Bosons with frustrated hopping on the hexagonal close-packed lattice at fixed chemical potential: moment bootstrap

Each site of the infinite hexagonal close-packed lattice holds any number of bosons, n = b†b. A site has 6 in-plane bonds and 6 interlayer bonds.
H = Σ_in-plane (b_i†b_j + h.c.) + ½ Σ_interlayer (b_i†b_j + h.c.) + 30 Σ n_i(n_i − 1) − 60 Σ n_i.
Bound e, the lowest energy per site over all particle numbers.

Bounds and proved ranges are rounded outwards (lower ends down, upper ends up). Gaps come from the rounded bounds.

For a first lower bound, dropping (b_i + b_j)†(b_i + b_j) ≥ 0 from every bond leaves 30n(n − 1) − 69n on each site. For n = 0, 1, 2, … this convex function starts 0, −69, −78, −27, 84, so e ≥ −78.

Trial states give the upper bounds −61.65 from a mean-field product with ⟨n⟩ = 1.52 and |⟨b⟩| = 0.78; −61.78 from a product of clusters of 4 sites.

The bootstrap works with the moments of a large periodic lattice's ground state, which stays a ground state when averaged over the space group, complex conjugation and the global phase. Let 1 be a neighbour of site 0 across an in-plane bond and 2 be a neighbour across an interlayer bond, and average over the choices. Then
e = −60⟨n⟩ + 30⟨b†²b²⟩ + 6⟨b₀†b₁⟩ + 3⟨b₀†b₂⟩.
Minimizing this under constraints that the ground state obeys gives a lower bound. For any operators O, the matrix ⟨O†O′⟩ is positive (positivity), and ⟨[H, O]⟩ = 0 (stationarity). As no O can lower the energy, the matrix G(O, O′) = ½⟨O†[H, O′] + O′†[H, O]⟩ is positive too (stability). For example,
G(b, b) = 60⟨n⟩ − 60⟨b†²b²⟩ − 6⟨b₀†b₁⟩ − 3⟨b₀†b₂⟩
G(b†, b†) = −60 + 60⟨n⟩ + 60⟨b†²b²⟩ + 6⟨b₀†b₁⟩ + 3⟨b₀†b₂⟩
G(n, n) = −6⟨b₀†b₁⟩ − 3⟨b₀†b₂⟩
G(b², b²) = 60⟨b†²b²⟩ − 120⟨b†³b³⟩ − 12⟨b₀†²b₀b₁⟩ − 6⟨b₀†²b₀b₂⟩
G(b†b², b†b²) = −120⟨b†³b³⟩ − 60⟨b†⁴b⁴⟩ − 12⟨b₀†²b₀b₁⟩ − 6⟨b₀†²b₀b₂⟩ − 6⟨b₀†³b₀²b₁⟩ − 3⟨b₀†³b₀²b₂⟩
G(b†², b†²) = −120 + 480⟨n⟩ + 660⟨b†²b²⟩ + 120⟨b†³b³⟩ + 24⟨b₀†b₁⟩ + 12⟨b₀†b₂⟩ + 12⟨b₀†²b₀b₁⟩ + 6⟨b₀†²b₀b₂⟩
G(b, b†b²) = −60⟨b†³b³⟩ − 6⟨b₀†²b₀b₁⟩ − 3⟨b₀†²b₀b₂⟩

The first rung is positivity for the operators 1, b₀², b₀³, and b, b† and n on site 0 and its 12 neighbours. Later rungs add stationarity and stability, which grow with the moments in use, and these groups of operators with their adjoints (not counting any that the first rung has):
hops (24 operators): b_i†b_j, n_j on bonds at site 0
cubics (122 operators): b_i, n_i b_i, n_i b_j, b_i†b_j² on the hops' bonds
pairs (49 operators): b_i², b_i b_j there
quartics (73 operators): b_i†²b_i², b_i†²b_i b_j, n_i n_j there
integers: ⟨O†(n₀ − m)(n₀ − m − 1)O′⟩ is positive, for m = 0…3 and O of degree 2 or less
Each dual certificate is checked in interval arithmetic. Its residual is controlled by a priori bounds ⟨b†ᵏbᵏ⟩ ≤ 2.2, 2.5, 1.8, 0.52, … for k = 1, 2, …, which follow from G(bᵏ, bᵏ) ≥ 0.

Each row keeps the earlier constraints. Where there was a choice, the first column shows the gap that each candidate would leave, and the best was taken. Gaps to −61.78 are relative to the size of the best trial state's hopping energy, which is 1.97.
gap if added | added | moments | largest matrix | e ≥ | gap | seconds (other candidates excluded)
– | first rung | 19 | 14 | −72.47 | 543% | 0.02
– | stationarity and stability | 38 | 14 | −72.47 | 543% | 0.04
hops 356%, cubics 435%, pairs 543%, quartics 206%, integers 240% | quartics | 293 | 87 | −65.83 | 206% | 0.4
hops 92%, cubics 94%, pairs 206%, integers 175% | hops | 1045 | 111 | −63.59 | 92% | 4
cubics 82%, pairs 92%, integers 81% | integers | 1045 | 111 | −63.37 | 81% | 7
cubics 73%, pairs 80% | cubics | 3135 | 111 | −63.21 | 73% | 85
– | pairs | 3135 | 111 | −63.21 | 73% | 81
The last rung has 138 stationarity equations. Its gap is 240%* without quartics, 153% without stability, 82% without integers, 80% without cubics, 77% without hops, 74% without stationarity and still 73% without pairs. An asterisk means that the solver stalled short of the optimum, and the entry is the best that was certified with those constraints or some of them.

Some optimal moments of the first and last rungs follow. They are uncertified, and quantities at an optimum use their unrounded values. Extremizing a moment on the last rung, with the energy held below the best trial state's, proves a range for it. A dash marks a first-rung moment that isn't in e, or a range that wasn't calculated.
moment | first rung | last rung | proved range
⟨n⟩ | 1.55 | 1.54 | 1.22 to 1.87
⟨b†²b²⟩ | 0.86 | 1.08 | 0.46 to 1.75
⟨b₀†b₁⟩ | −0.71 | −0.46 | −0.55 to −0.04
⟨b₀†b₂⟩ | −0.259 | −0.197 | –
⟨n₀n₁⟩ | – | 2.320 | –
⟨b†³b³⟩ | – | 0.015 | –
At the last optimum, G(b, b†b²)² ≤ G(b, b) G(b†b², b†b²) reads 2.62² ≤ 30.8 × 5.25. The density is strictly between 1 and 2, which excludes a Mott insulator of integer filling. In all, −63.21 ≤ e ≤ −61.78. Fitted to the last rung's moments, the operator A ≈ b₀ + 9.66n₀b₀ + 5.87 Σ_in-plane b_j + 1.3 Σ_interlayer b_j − 2.71n₀ Σ_in-plane b_j − 0.46n₀ Σ_interlayer b_j + 0.58 Σ_in-plane n_j b_j + 0.71 Σ_interlayer n_j b_j has ⟨A†A⟩ = 0.024 before rounding, against 1.5 for its first term alone, so its square is a nearly tight constraint.

With stationarity, stability, quartics, hops and integers added, at other chemical potentials:
coefficient of Σ n | e ≥ | trial state's e | ⟨n⟩
−30 | −30.29 | −30.07 | 0.990 to 1.009
−45 | −45.27 | −45.07 | 0.994 to 1.028
−75 | −91.13 | −90.22 | 1.86 to 2.03
−90 | −120.98 | −120.22 | 1.95 to 2.07